Classical spins with Kitaev and Dzyaloshinskii–Moriya terms on the fcc lattice, with J₁, K₁, D₁ and J₂

The infinite fcc lattice consists of the integer points (x, y, z) with x + y + z even, with metric R² = x² + y² + z². Each site has a classical unit vector S in three dimensions, and each pair of class 1 has the energy J₁ S·S′ + K₁ S_γS′_γ + D₁ n·(S×S′) and each pair of class 2 has the energy J₂ S·S′. For the separation (x, y, z) from S to S′, n is the shortest integer vector along it, and γ is the axis on which n vanishes.

class | R² | example | pairs per site
1 | 2 | (0,0,0) to (1,1,0) | 6
2 | 4 | (0,0,0) to (2,0,0) | 3

Bound the ground-state energy per site, E₀, for (J₁, K₁, D₁, J₂) = (−5, 5, −2, −1), (3, 6, −2, 3), (1, 5, 3, 1) and (2, −6, −5, −3).

Decimal bounds, including those on singular values, are rounded outwards (lower ones down, upper ones up). Gaps come from the printed bounds.

The Luttinger–Tisza method relaxes |S| = 1 on every site to ⟨|S|²⟩ = 1 on average. The energy is then a quadratic form in Fourier modes, so E₀ ≥ min λ(k), where λ is the lowest eigenvalue of Λ = ½ Σ M e^(ik·r), summed over the separations r, with M the matrix of a bond S·MS′. Here k·r = ux + vy + wz. The nonzero upper entries are
Λ(x,x) = 2J₁(cos u cos v + cos u cos w + cos v cos w) + 2K₁ cos v cos w + J₂(cos 2u + cos 2v + cos 2w)
Λ(x,y) = 2D₁(i cos u sin w + i cos v sin w)
Λ(x,z) = −2D₁(i cos u sin v + i sin v cos w)
Λ(y,y) = 2J₁(cos u cos v + cos u cos w + cos v cos w) + 2K₁ cos u cos w + J₂(cos 2u + cos 2v + cos 2w)
Λ(y,z) = 2D₁(i sin u cos v + i sin u cos w)
Λ(z,z) = 2J₁(cos u cos v + cos u cos w + cos v cos w) + 2K₁ cos u cos v + J₂(cos 2u + cos 2v + cos 2w)

Symmetric points of the zone, with some exact eigenvalues, are:
k₁ = (0°, 0°, 0°): 6J₁ + 2K₁ + 3J₂ (×3)
k₂ = (180°, 0°, 0°): 3J₂ − 2J₁ − 2K₁ (×2), 2K₁ + 3J₂ − 2J₁
k₃ = (180°, 90°, 0°): J₂ − 2J₁ − 2K₁, J₂ − 2J₁ (×2)
k₄ = (90°, 90°, 90°): −3J₂ (×3)

For (−5, 5, −2, −1), the largest singular value of M is at most 6.275 in class 1 and 1 in class 2, so term by term E₀ ≥ −6·6.275 − 3·1 ≥ −40.65.
In floating point, λ = −23, −3, −1, 3 at the symmetric points. The least found is −25.1616, at k = (30.8°, 0°, 0°). A grid of N steps along each reciprocal period misses at most B(2π/N)²/8, where B sums bounds on Λ's second derivatives in those phases. With B = 63, the grids N = 8, 64, 8192 (refined only where needed, in interval arithmetic) have the least λ = −24.7279, −25.1460, −25.16157, and so prove E₀ ≥ −29.6, −25.222, −25.1616, in 0.5 s.
Coplanar spins, optimized in the 8-site cell with periods (1,1,0), (1,−1,0), (0,0,8) (directions not listed), have energies per site, coupling by coupling, of (−24.1421, 7.0711, −5.6569, −2) and E ≤ −24.7279. Coplanar spins at azimuth k·r on the site at r, with k = (30.8°, 0°, 0°), all at polar angle 90° (as whenever none is given), turning right-handedly about (1,0,0) and averaged over a common phase, have energies (−27.1792, 8.5896, −4.0963, −2.4756) and E ≤ −25.1615. So −25.1616 ≤ E₀ ≤ −25.1615. Relative to the size of the upper bound, the gaps were 62% (terms) and 0.00040% (Luttinger–Tisza, all from the grid and rounding).

For (3, 6, −2, 3), the largest singular value of M is at most 9.6333 in class 1 and 3 in class 2, so term by term E₀ ≥ −6·9.6333 − 3·3 ≥ −66.80.
Here λ = 39, −9, −15, −9 at the symmetric points. The least found is −15, at k₃. With B = 96, the grids N = 8, 64, 8192 each have the least λ = −15, and so prove E₀ ≥ −22.5, −15.12, −15.0001, in 1 s.
Collinear spins with periods (2,0,0), (0,2,0), (1,1,2), pointing along [0,0,−1] at (0,0,0), (0,1,1); [0,0,1] at (1,1,0), (1,0,1), have energies (−6, −12, 0, 3) and E = −15. So −15.0001 ≤ E₀ ≤ −15. The gaps were 345% (terms) and 0.00067% (Luttinger–Tisza, all from the grid and rounding).

For (1, 5, 3, 1), the largest singular value of M is 8 in class 1 and 1 in class 2, so term by term E₀ ≥ −6·8 − 3·1 = −51.
Here λ = 19, −9, −11, −3 at the symmetric points. The least found is −14.3941, at k = (133.2°, 0°, 0°). With B = 69, the grids N = 8, 64, 8192 have the least λ = −14.3848, −14.3848, −14.39407, and so prove E₀ ≥ −19.8, −14.468, −14.3941, in 1 s.
Coplanar spins, optimized in the 8-site cell with periods (1,1,0), (1,−1,0), (0,0,8) (directions not listed), have energies (−0.82843, −7.07107, −8.48528, 2) and E ≤ −14.3847. Coplanar spins with k = (−133.2°, 0°, 0°), turning right-handedly about (1,0,0) and averaged over a common phase, have energies (−0.73819, −6.84547, −8.74762, 1.93721) and E ≤ −14.3940. So −14.3941 ≤ E₀ ≤ −14.3940. The gaps were 254% (terms) and 0.00069% (Luttinger–Tisza, all from the grid and rounding).

For (2, −6, −5, −3), the largest singular value of M is at most 10.1415 in class 1 and 3 in class 2, so term by term E₀ ≥ −6·10.1415 − 3·3 ≥ −69.85.
Here λ = −9, −25, −7, 9 at the symmetric points. The least found is −25, at k₂. With B = 111, the grids N = 8, 64, 8192 each have the least λ = −25, and so prove E₀ ≥ −33.6, −25.14, −25.0001, in 0.3 s.
Collinear spins with periods (1,0,1), (1,0,−1), (0,2,0), pointing along [0,−1,0] at (0,0,0); [0,1,0] at (1,1,0), have energies (−4, −12, 0, −9) and E = −25. So −25.0001 ≤ E₀ ≤ −25. The gaps were 179% (terms) and 0.00040% (Luttinger–Tisza, all from the grid and rounding).